Two-electron density-matrix bounds for CH₃SeH, (8e, 8o)

The model geometry is Cs, with these bond lengths in Å: C–Se 1.95; C–H1, C–H3 1.09; C–H2 1.09; Se–H4 1.47. Angles: H2–C–Se 106°, H1–C–Se 111°, H4–Se–C 95°. Dihedrals: H1–C–Se–H4 62°, H2–C–Se–H4 180°. H is the Coulomb Hamiltonian of 8 electrons in the 8 natural orbitals of a ¹A′ CASSCF/cc-pVDZ solution, with 18 inner orbitals (13 a′, 5 a″) kept full. This finite model is defined by its integrals in double precision, and its lower bounds say nothing about the continuum.

Orbitals (Cs labels; main atomic weights):
1 (a′): σ(C–H1, C–H3); H1/H3 1s 41%, C 2p 28%, C 2s 26%
2 (a″): σ(C–H1, C–H3); C 2p 56%, H1/H3 1s 43%
3 (a′): σ(C–Se, Se–H4); Se 4p 56%, H4 1s 26%
4 (a′): σ(C–Se, Se–H4); Se 4p 46%, C 2p 28%
5 (a′): σ*(C–Se); Se 4p 46%, C 2p 27%
6 (a′): σ*(Se–H4); H4 1s 44%, Se 4p 36%
7 (a″): σ*(C–H1, C–H3); H1/H3 1s 52%, C 2p 37%, non-valence 10%
8 (a′): σ*(C–H1, C–H3); H1/H3 1s 51%, C 2p 24%

The determinant Φ with occupations |22220000⟩ lies at −2440.0022 hartree. E is H's lowest singlet eigenvalue, in millihartree (mEh) from there, and −E will be called the correlation energy. How closely does each positivity condition bound E, and what does it forbid?

Energy bounds are rounded outwards (lower ones down, upper ones up). The gaps and percentages that follow come from the printed numbers, and are rounded down where marked ≥.

⟨H⟩ is linear in the one- and two-electron density matrices (the moments), so its minimum under conditions that every state obeys is a lower bound, here certified in interval arithmetic. The minimizing moments are called the optimum. With annihilators a, occupations n = a†a and their total N, ⟨B†B⟩ ≥ 0 for any linear combination B of monomials aa (D), a†a† (Q) or a†a (G). For aaa (T1) or a†aa (T2), the three-electron terms cancel in ⟨B†B + BB†⟩ ≥ 0. The moments are spin-invariant, and obey the sum rules ⟨X(N − 8)⟩ = ⟨XS_z⟩ = 0 for X = 1 or a†a. So the 8 electrons form 10 singlet and 18 triplet pairs, as do the 8 holes. The 616 distinct moments fill blocks of these sizes.
operators | A′ | A″
D, Q, spin 0 | 24 | 12
D, Q, spin 1 | 16 | 12
G, spin 0 | 40 | 24
G, spin 1 | 40 | 24
T1, spin 1/2 | 94 | 74
T1, spin 3/2 | 26 | 30
T2, spin 1/2 | 288 | 224
T2, spin 3/2 | 120 | 104

H couples Φ by V = 100 mEh to a function with occupations |22202000⟩ that lies Δ = 1203 above it, so those two alone reach about Δ/2 − √(V² + Δ²/4) = −8.3. Full CI (924 ¹A′ functions) gives a state Ψ with the leading weights |22220000⟩ 0.952, |22202000⟩ 0.0062, |11220011⟩ 0.0060, |22020200⟩ 0.0050, |22111100⟩ 0.0042, |20220020⟩ 0.0040 and occupations 1.982, 1.978, 1.974, 1.968, 0.030, 0.028, 0.020, 0.019. Ψ proves E ≤ −77.2183 and is numerically exact, so a lower bound's gap to that is its own slack. Among cheaper upper bounds, CISD (87 functions) gives −74.1, CISDT (299 functions) gives −74.4 and CISDTQ (625 functions) gives −77.161.

In the ladder, Pauli caps each spin orbital at one electron. An eigenvalue is the least value of a condition's mean square over B with coefficients of norm 1, and the last column has those below −10⁻⁵ of the next two conditions, at each optimum.
conditions | E ≥ | gap | gap over −E | seconds | eigenvalues
D | −3676 | 3598.7817 | 4661% | 0.09 | Q −3.0, G −12
D+Pauli | −2573 | 2495.7817 | 3232% | 0.09 | Q −1.0, G −5.9
DQ | −370 | 292.7817 | 379% | 0.1 | G −1.3, T1 −0.36
DG | −84.78 | 7.5617 | 9.8% | 0.2 | Q −0.025, T1 −0.021
DQG | −82.63 | 5.4117 | 7.0% | 0.2 | T1 −0.0042, T2 −0.0062
DQG+T1 | −78.316 | 1.0977 | 1.4% | 0.5 | T2 −0.0030
DQG+T2 | −77.3536 | 0.1353 | 0.18% | 3.6 | –
DQG+T1+T2 | −77.3531 | 0.1348 | 0.17% | 4.1 | –

D alone lets orbital 1 [σ(C–H1, C–H3)] hold 3.62 electrons, and Pauli closes 31% of the D gap.

The D+Pauli optimum violates Q, for example on orbital 1 [σ(C–H1, C–H3)]. For B = a†₁↑a†₁↓, B†B = (1−n₁↑)(1−n₁↓) = 1 − n₁↑ − n₁↓ + n₁↑n₁↓ has the mean 0.004 in Ψ, but −0.861 in that optimum. In all, Q closes 88% of the D+Pauli gap. Imposing this inequality alone gives E ≥ −2490, or 3.8% of the gain from Q.

The DQ optimum violates G, for example on orbitals 3 [σ(C–Se, Se–H4)], 6 [σ*(Se–H4)] and 8 [σ*(C–H1, C–H3)]. Take B₁ = a†₃↑a₈↓ and B₂ = a†₆↑a₈↓.
rounded mean of | Ψ | DQ
B₁†B₁ = (1−n₃↑)n₈↓ = n₈↓ − n₃↑n₈↓ | 0.001 | −0.024
B₂†B₂ = (1−n₆↑)n₈↓ = n₈↓ − n₆↑n₈↓ | 0.009 | −0.046
B₁†B₂ = −n₈↓a†₆↑a₃↑ | 0.000 | −0.162
The last column's −0.046 for B₂ is already impossible, and the cross term makes it worse. For B = B₁ + B₂, ⟨B†B⟩ = −0.024 − 0.046 − 2×0.162 = −0.394, against 0.010 in Ψ. In all, G closes 98% of the DQ gap. Imposing this 2×2 block alone gains next to nothing. All of G on these 3 orbitals gains next to nothing.

The DG optimum violates Q, for example on orbitals 1 [σ(C–H1, C–H3)], 4 [σ(C–Se, Se–H4)] and 5 [σ*(C–Se)]. Take B₁ = a†₅↑a†₅↓, B₂ = a†₄↑a†₄↓ and B₃ = a†₁↑a†₁↓.
rounded mean of | Ψ | DG
B₁†B₁ = (1−n₅↑)(1−n₅↓) = 1 − n₅↑ − n₅↓ + n₅↑n₅↓ | 0.980 | 0.981
B₂†B₂ = (1−n₄↑)(1−n₄↓) = 1 − n₄↑ − n₄↓ + n₄↑n₄↓ | 0.009 | 0.009
B₃†B₃ = (1−n₁↑)(1−n₁↓) = 1 − n₁↑ − n₁↓ + n₁↑n₁↓ | 0.004 | 0.003
B₁†B₂ = a₅↓a₅↑a†₄↑a†₄↓ = a†₄↑a†₄↓a₅↓a₅↑ | −0.079 | −0.100
B₁†B₃ = a₅↓a₅↑a†₁↑a†₁↓ = a†₁↑a†₁↓a₅↓a₅↑ | −0.011 | −0.042
B₂†B₃ = a₄↓a₄↑a†₁↑a†₁↓ = a†₁↑a†₁↓a₄↓a₄↑ | 0.001 | −0.004
For B = B₁ + 5B₂ + 4B₃, the last column gives ⟨B†B⟩ = 0.981 + 25×0.009 + 16×0.003 − 10×0.100 − 8×0.042 − 40×0.004 = −0.242, against 0.431 in Ψ. In all, Q closes 28% of the DG gap. Imposing this 3×3 block alone gives E ≥ −84.68, or 4.7% of the gain from Q. All of Q on these 3 orbitals gives E ≥ −84.67, or 5.1% of that gain.

The DQG optimum violates T1, for example on orbitals 3, 4 [σ(C–Se, Se–H4)] and 6 [σ*(Se–H4)]. Take B₁ = a₆↑a₄↓a₄↑ and B₂ = a₆↑a₃↓a₃↑ (braces are anticommutators).
rounded mean of | Ψ | DQG
{B₁†, B₁} = n₄↑n₄↓n₆↑ + (1−n₄↑)(1−n₄↓)(1−n₆↑) = 1 − n₄↑ − n₄↓ − n₆↑ + n₄↑n₄↓ + n₄↑n₆↑ + n₄↓n₆↑ | 0.0120 | 0.0134
{B₂†, B₂} = n₃↑n₃↓n₆↑ + (1−n₃↑)(1−n₃↓)(1−n₆↑) | 0.0039 | 0.0028
{B₁†, B₂} = [n₆↑ + (1−n₆↑)]a†₄↑a†₄↓a₃↓a₃↑ = a†₄↑a†₄↓a₃↓a₃↑ | 0.0060 | 0.0074
In the last column the cross term's size exceeds the Cauchy–Schwarz limit √(0.0134×0.0028) = 0.0061. For B = B₁ − 2B₂, ⟨B†B + BB†⟩ = 0.0134 + 4×0.0028 − 4×0.0074 = −0.0050, against 0.0036 in Ψ. In all, T1 closes 80% of the DQG gap. Imposing this 2×2 block alone gives E ≥ −82.60, or 0.7% of the gain from T1. All of T1 on these 3 orbitals gives E ≥ −82.57, or 1.4% of that gain.

The DQG optimum violates T2, for example on orbitals 3, 4 [σ(C–Se, Se–H4)], 5 [σ*(C–Se)] and 6 [σ*(Se–H4)]. Take B₁ = a†₅↓a₆↑a₄↓ and B₂ = a†₆↓a₆↑a₃↓.
rounded mean of | Ψ | DQG
{B₁†, B₁} = n₄↓(1−n₅↓)n₆↑ + (1−n₄↓)n₅↓(1−n₆↑) = n₅↓ − n₄↓n₅↓ + n₄↓n₆↑ − n₅↓n₆↑ | 0.0163 | 0.0164
{B₂†, B₂} = n₃↓n₆↑(1−n₆↓) + (1−n₃↓)(1−n₆↑)n₆↓ | 0.0028 | 0.0009
{B₁†, B₂} = −[n₆↑ + (1−n₆↑)]a†₄↓a†₆↓a₅↓a₃↓ = −a†₄↓a†₆↓a₅↓a₃↓ | 0.0049 | 0.0055
In the last column the cross term's size exceeds the Cauchy–Schwarz limit √(0.0164×0.0009) = 0.0038. For B = B₁ − 3B₂, ⟨B†B + BB†⟩ = 0.0164 + 9×0.0009 − 6×0.0055 = −0.0085, against 0.0121 in Ψ. In all, T2 closes 97% of the DQG gap. Imposing this 2×2 block alone gives E ≥ −82.58, or 0.9% of the gain from T2. All of T2 on these 4 orbitals gives E ≥ −81.92, or 13% of that gain.

T2 closes 88% of the DQG+T1 gap. Its eigenvalue −0.0030 at that optimum belongs to B = 0.38 n₆↓a₃↑ + 0.38 n₆↑a₃↑ + 0.28 n₆↑a₄↑ + 0.27 n₆↓a₄↑ − 0.22 a†₃↓a₄↓a₄↑ + …

The optima's moments, here and above, are uncertified. In this selection, n with no arrow counts both spins, and S is an orbital's spin.
rounded mean of | Ψ | DQG+T1+T2 | DQG+T1 | DQG | DQ
n₁ | 1.982 | 1.982 | 1.982 | 1.979 | 1.678
n₂ | 1.978 | 1.978 | 1.977 | 1.976 | 1.681
n₃ | 1.974 | 1.974 | 1.974 | 1.971 | 1.417
n₄ | 1.968 | 1.968 | 1.968 | 1.967 | 1.504
n₅ | 0.030 | 0.031 | 0.032 | 0.033 | 0.453
n₆ | 0.028 | 0.028 | 0.028 | 0.028 | 0.629
n₇ | 0.020 | 0.020 | 0.021 | 0.023 | 0.319
n₈ | 0.019 | 0.020 | 0.020 | 0.021 | 0.319
a†₅↑a†₅↓a₄↓a₄↑ | −0.079 | −0.080 | −0.082 | −0.095 | −0.124
a†₆↑a†₆↓a₃↓a₃↑ | −0.071 | −0.072 | −0.073 | −0.085 | −0.020
a†₇↑a†₇↓a₂↓a₂↑ | −0.064 | −0.064 | −0.066 | −0.069 | −0.149
S₃·S₄ | −0.008 | −0.008 | −0.007 | −0.005 | 0.007
S₁·S₂ | −0.005 | −0.005 | −0.005 | −0.004 | 0.015

So −77.3531 ≤ E ≤ −77.2183. CISD provably holds at least 74.1/82.63 ≥ 89.6% of the correlation energy by DQG, and 74.1/77.3531 ≥ 95.7% by DQG+T1+T2.